Proving Temple's hypothesis for ¹A₁, ³A₁ and ³B₂ in LiH₄⁵⁺ (fan of three triangles, R = 1.5 bohr)

Two electrons move in the continuum around fixed nuclei: H(1), H(2), H(3) and H(4) follow each other at steps of 60° on a circle of radius R about Li, where R = 1.5. In atomic units Ĥ = h₁ + h₂ + 1/r₁₂, with h = −∇²/2 − 3/r_Li − 1/r_H(1) − 1/r_H(2) − 1/r_H(3) − 1/r_H(4). Energies omit the nuclear repulsion, 3·1/1.5 + 4·3/1.5 + 2·1/2.598 + 1/3 ≈ 11.103. The point group is C2v, with Li at (0, 0, −0.37), H(1) at (0, 1.50, −0.37) and H(2) at (0, 0.75, 0.93) and the others placed by symmetry. In each of the sectors ¹A₁ (totally symmetric), ³A₁ and ³B₂ (transforming like y), the levels are E₀ ≤ E₁ ≤ …, with each multiplet counted once. How much repulsion must a bound on E₁ keep for Temple's inequality to bound E₀?

Bounds are rounded outwards (lower ones and ρ down, upper ones up). Gaps and widths come from the printed numbers, and the gaps are rounded up.

For a normalized ψ of K symmetrized correlated Gaussians, λ = ⟨Ĥ⟩ is an upper bound and r = (Ĥ − λ)ψ is the residual. If λ < ρ ≤ E₁, then (Ĥ − E₀)(Ĥ − ρ) ≥ 0, which gives Temple's E₀ ≥ λ − ‖r‖²/(ρ − λ). Even with half its kinetic energy, h is certified to stay above −13. So with T the electrons' kinetic energy and any s > 0, Ĥ + c ≥ (T + s)/2 for c = 26 + s/2. Dividing the product by Ĥ + c discounts the residual's short wavelengths, and gives the weighted bound E₀ ≥ λ − μ(ρ + c)/(ρ − λ) for a certified μ ≥ 2⟨r|(T + s)⁻¹|r⟩. Both norms are rounded up far enough to cover the rounding of λ.

The states of h below −1.22 are counted by the eigenvalues above 1 of its Birman–Schwinger kernel. Expanding that in 1925 Sturmians, with a bound on the rest, shows that eigenvalue number 29 is at most 0.969, so there are only 28: 12×a₁ + 7×b₂ + 6×b₁ + 3×a₂. Gaussian orbitals |i⟩ approximate those, and b₁ + 3×a₁ + 2×b₂ more, marked °, allow for correlation. Bounds on their residuals prove h ≥ Σ eᵢ|i⟩⟨i| − 1.22(1 − P), where P projects on all 34. These are the main ones used below, with their radius about the centre of charge, their mean inverse distance from each kind of centre (which shows where they sit) and their e:

orbital | √⟨r²⟩ | ⟨1/r_Li⟩ | ⟨1/r_H(1)⟩ | ⟨1/r_H(2)⟩ | e
1a₁ | 0.669 | 2.98 | 0.67 | 0.69 | −7.188
2a₁ | 1.29 | 0.97 | 0.57 | 1.08 | −4.125
1b₂ | 1.40 | 0.87 | 0.84 | 0.74 | −4.002
3a₁ | 1.7 | 0.87 | 0.83 | 0.53 | −3.322
2b₂ | 1.8 | 0.64 | 0.61 | 0.87 | −2.724
4a₁ | 1.9 | 0.71 | 0.61 | 0.57 | −2.594
5a₁ | 2.0 | 0.68 | 0.47 | 0.60 | −2.266
3b₂ | 2.4 | 0.62 | 0.57 | 0.48 | −2.129
6a₁ | 2.5 | 0.54 | 0.41 | 0.53 | −2.088
7a₁ | 3.1 | 0.51 | 0.42 | 0.33 | −1.746
5b₂ | 3.0 | 0.41 | 0.40 | 0.43 | −1.504
6b₂ | 3.3 | 0.38 | 0.36 | 0.40 | −1.458
11a₁ | 3.7 | 0.39 | 0.31 | 0.36 | −1.343
13a₁° | 2.3 | 1.37 | 0.72 | 0.49 | −0.830
8b₂° | 2.5 | 0.57 | 0.74 | 0.89 | −0.648
9b₂° | 2.3 | 1.19 | 0.74 | 0.66 | −0.533
15a₁° | 2.0 | 2.31 | 0.65 | 0.70 | −0.233

Without repulsion a configuration has its bare energy, the sum of its e. A state with an electron outside P is only known to lie above −7.188 − 1.22 = −8.408, a ceiling on every bound from these orbitals. Bazley's projection restores part of the repulsion: by Cauchy–Schwarz, 1/r₁₂ is at least the operator that is (Q r₁₂ Q)⁻¹ on a set Q of configurations and 0 elsewhere, so that replacement lowers every level. A bound is set either by an eigenvalue of the matrix inside Q or by something left outside. Q starts from the lowest two configurations. Each later step adds the lowest one outside if that holds the bound down, and otherwise the one that gains most at that step. The first few give a certificate: with their bare energies D on a diagonal and a rounded matrix M ≥ Q r₁₂ Q, completing squares in D + M⁻¹ − x leaves as many negative ones as there are eigenvalues below x. That is done with the exact M⁻¹ and shown rounded, without terms under 0.0005, and rounding M and x can leave it a little below the table's row for the same configurations. The conclusions use each table's last row, and not these short certificates. Each table also shows how far below λ the two bounds on E₀ fall with that ρ, rounded up.

¹A₁ has 15·16/2 (a₁⊗a₁) + 9·10/2 (b₂⊗b₂) + 7·8/2 (b₁⊗b₁) + 3·4/2 (a₂⊗a₂) = 199 configurations. With K = 256 (71 s), λ = −12.6725352, ‖r‖² = 0.287, s = 5, c = 28.5 and μ = 2.13×10⁻⁶.

added to Q | its bare energy | ρ set by | ρ | ρ − λ | Temple gap | weighted gap
nothing |  | 1a₁ 2a₁ | −11.313 | 1.3595352 | 0.212 | 0.0000270
(1a₁)² | −7.188 − 7.188 = −14.376 | 1a₁ 2a₁ | −11.313 | 1.3595352 | 0.212 | 0.0000270
1a₁ 2a₁ | −7.188 − 4.125 = −11.313 | Q's matrix | −10.571 | 2.1015352 | 0.137 | 0.0000182
1a₁ 6a₁ | −7.188 − 2.088 = −9.276 | Q's matrix | −10.554 | 2.1185352 | 0.136 | 0.0000181
1a₁ 5a₁ | −7.188 − 2.266 = −9.454 | Q's matrix | −10.539 | 2.1335352 | 0.135 | 0.0000180
1a₁ 15a₁° | −7.188 − 0.233 = −7.421 | Q's matrix | −10.525 | 2.1475352 | 0.134 | 0.0000179
1a₁ 11a₁ | −7.188 − 1.343 = −8.531 | Q's matrix | −10.515 | 2.1575352 | 0.134 | 0.0000178
all 199 |  | Q's matrix | −10.470 | 2.2025352 | 0.131 | 0.0000175

Dropping the repulsion already gives ρ > λ. For the first three, with x = −10.555:

rows of M | rows of M⁻¹, to four decimals | diagonal of D + M⁻¹ − x
0.737  −0.180  −0.046 | 1.4061  0.1890  0.0489 | −2.4149
−0.180  1.416  −0.298 | 0.1890  0.7500  0.0938 | −0.0080
−0.046  −0.298  2.476 | 0.0489  0.0938  0.4161 | 1.6951

The quadratic form is about −2.415(v₁ − 0.078v₂ − 0.020v₃)² + 1.696(v₃ + 0.058v₂)² + 0.0012v₂². Outside Q nothing is below 1a₁ 3a₁ at −10.510, so E₁ ≥ −10.555, against the table's −10.554.

³A₁ has 15·14/2 (a₁⊗a₁) + 9·8/2 (b₂⊗b₂) + 7·6/2 (b₁⊗b₁) + 3·2/2 (a₂⊗a₂) = 165 configurations. With K = 256 (67 s), λ = −10.585432, ‖r‖² = 0.306, s = 5, c = 28.5 and μ = 1.15×10⁻⁵.

added to Q | its bare energy | ρ set by | ρ | ρ − λ | Temple gap | weighted gap
nothing |  | 1a₁ 3a₁ | −10.510 | 0.075432 | 4.06 | 0.002743
1a₁ 2a₁ | −7.188 − 4.125 = −11.313 | 1a₁ 3a₁ | −10.510 | 0.075432 | 4.06 | 0.002743
1a₁ 3a₁ | −7.188 − 3.322 = −10.510 | Q's matrix | −9.899 | 0.686432 | 0.446 | 0.000312
1a₁ 7a₁ | −7.188 − 1.746 = −8.934 | Q's matrix | −9.884 | 0.701432 | 0.437 | 0.000306
1a₁ 13a₁° | −7.188 − 0.830 = −8.018 | Q's matrix | −9.871 | 0.714432 | 0.429 | 0.000300
1b₂ 3b₂ | −4.002 − 2.129 = −6.131 | Q's matrix | −9.868 | 0.717432 | 0.427 | 0.000299
2a₁ 3a₁ | −4.125 − 3.322 = −7.447 | Q's matrix | −9.866 | 0.719432 | 0.426 | 0.000298
all 165 |  | Q's matrix | −9.849 | 0.736432 | 0.416 | 0.000292

Dropping the repulsion already gives ρ > λ. For the first three, with x = −9.885:

rows of M | rows of M⁻¹, to four decimals | diagonal of D + M⁻¹ − x
1.529  −0.057  0.007 | 0.6549  0.0231  0.0015 | −0.7731
−0.057  1.639  −0.391 | 0.0231  0.6313  0.0853 | 0.0063
0.007  −0.391  2.892 | 0.0015  0.0853  0.3573 | 1.3083

The quadratic form is about 1.308(v₃ + 0.001v₁ + 0.065v₂)² − 0.773(v₁ − 0.030v₂)² + 0.0014v₂². Outside Q nothing is below 1a₁ 4a₁ at −9.782, so E₁ ≥ −9.885, against the table's −9.884.

³B₂ has 15·9 (a₁⊗b₂) + 7·3 (b₁⊗a₂) = 156 configurations. With K = 256 (61 s), λ = −10.446854, ‖r‖² = 0.279, s = 5, c = 28.5 and μ = 9.93×10⁻⁶.

added to Q | its bare energy | ρ set by | ρ | ρ − λ | Temple gap | weighted gap
nothing |  | 1a₁ 2b₂ | −9.912 | 0.534854 | 0.522 | 0.000346
1a₁ 1b₂ | −7.188 − 4.002 = −11.190 | 1a₁ 2b₂ | −9.912 | 0.534854 | 0.522 | 0.000346
1a₁ 2b₂ | −7.188 − 2.724 = −9.912 | Q's matrix | −9.366 | 1.080854 | 0.259 | 0.000176
1a₁ 6b₂ | −7.188 − 1.458 = −8.646 | Q's matrix | −9.356 | 1.090854 | 0.256 | 0.000175
1a₁ 8b₂° | −7.188 − 0.648 = −7.836 | Q's matrix | −9.351 | 1.095854 | 0.255 | 0.000174
1a₁ 5b₂ | −7.188 − 1.504 = −8.692 | Q's matrix | −9.347 | 1.099854 | 0.254 | 0.000173
1a₁ 9b₂° | −7.188 − 0.533 = −7.721 | Q's matrix | −9.343 | 1.103854 | 0.253 | 0.000173
all 156 |  | Q's matrix | −9.331 | 1.115854 | 0.251 | 0.000171

Dropping the repulsion already gives ρ > λ. For the first three, with x = −9.357:

rows of M | rows of M⁻¹, to four decimals | diagonal of D + M⁻¹ − x
1.505  −0.085  −0.010 | 0.6663  0.0320  0.0058 | −1.1667
−0.085  1.838  −0.377 | 0.0320  0.5590  0.0655 | 0.0040
−0.010  −0.377  3.221 | 0.0058  0.0655  0.3182 | 1.0292

The quadratic form is about −1.167(v₁ − 0.027v₂ − 0.005v₃)² + 1.029(v₃ + 0.064v₂)² + 0.0007v₂². Outside Q nothing is below 1a₁ 3b₂ at −9.317, so E₁ ≥ −9.357, against the table's −9.356.

Below, E₀ is enclosed by λ and the smallest gap. Separate Ritz calculations bound E₁ from above. The width of E₀'s enclosure is given relative to the ionization energy (the ion's ground energy, from a separate trial function, less this level's upper bound: −7.186 + 12.672 = 5.486 for ¹A₁, −7.186 + 10.585 = 3.399 for ³A₁, −7.186 + 10.446 = 3.260 for ³B₂).

sector | leading configurations of E₀ → E₁ (uncertified) | E₀ | width | E₁ | E₁ − E₀
¹A₁ | (1a₁)² (96%) → 1a₁ 2a₁ (94%) | [−12.6725527, −12.6725352] | 0.00032% | [−10.47, −10.396] | [2.202, 2.277]
³A₁ | 1a₁ 2a₁ (98%) → 1a₁ 3a₁ (98%) | [−10.585724, −10.585432] | 0.0086% | [−9.849, −9.828] | [0.736, 0.758]
³B₂ | 1a₁ 1b₂ (98%) → 1a₁ 2b₂ (98%) | [−10.447025, −10.446854] | 0.0052% | [−9.331, −9.305] | [1.115, 1.143]

The lowest triplet is ³A₁, as the same methods give ³B₂ ≥ −10.447025, ³B₁ ≥ −9.784 and ³A₂ ≥ −8.944.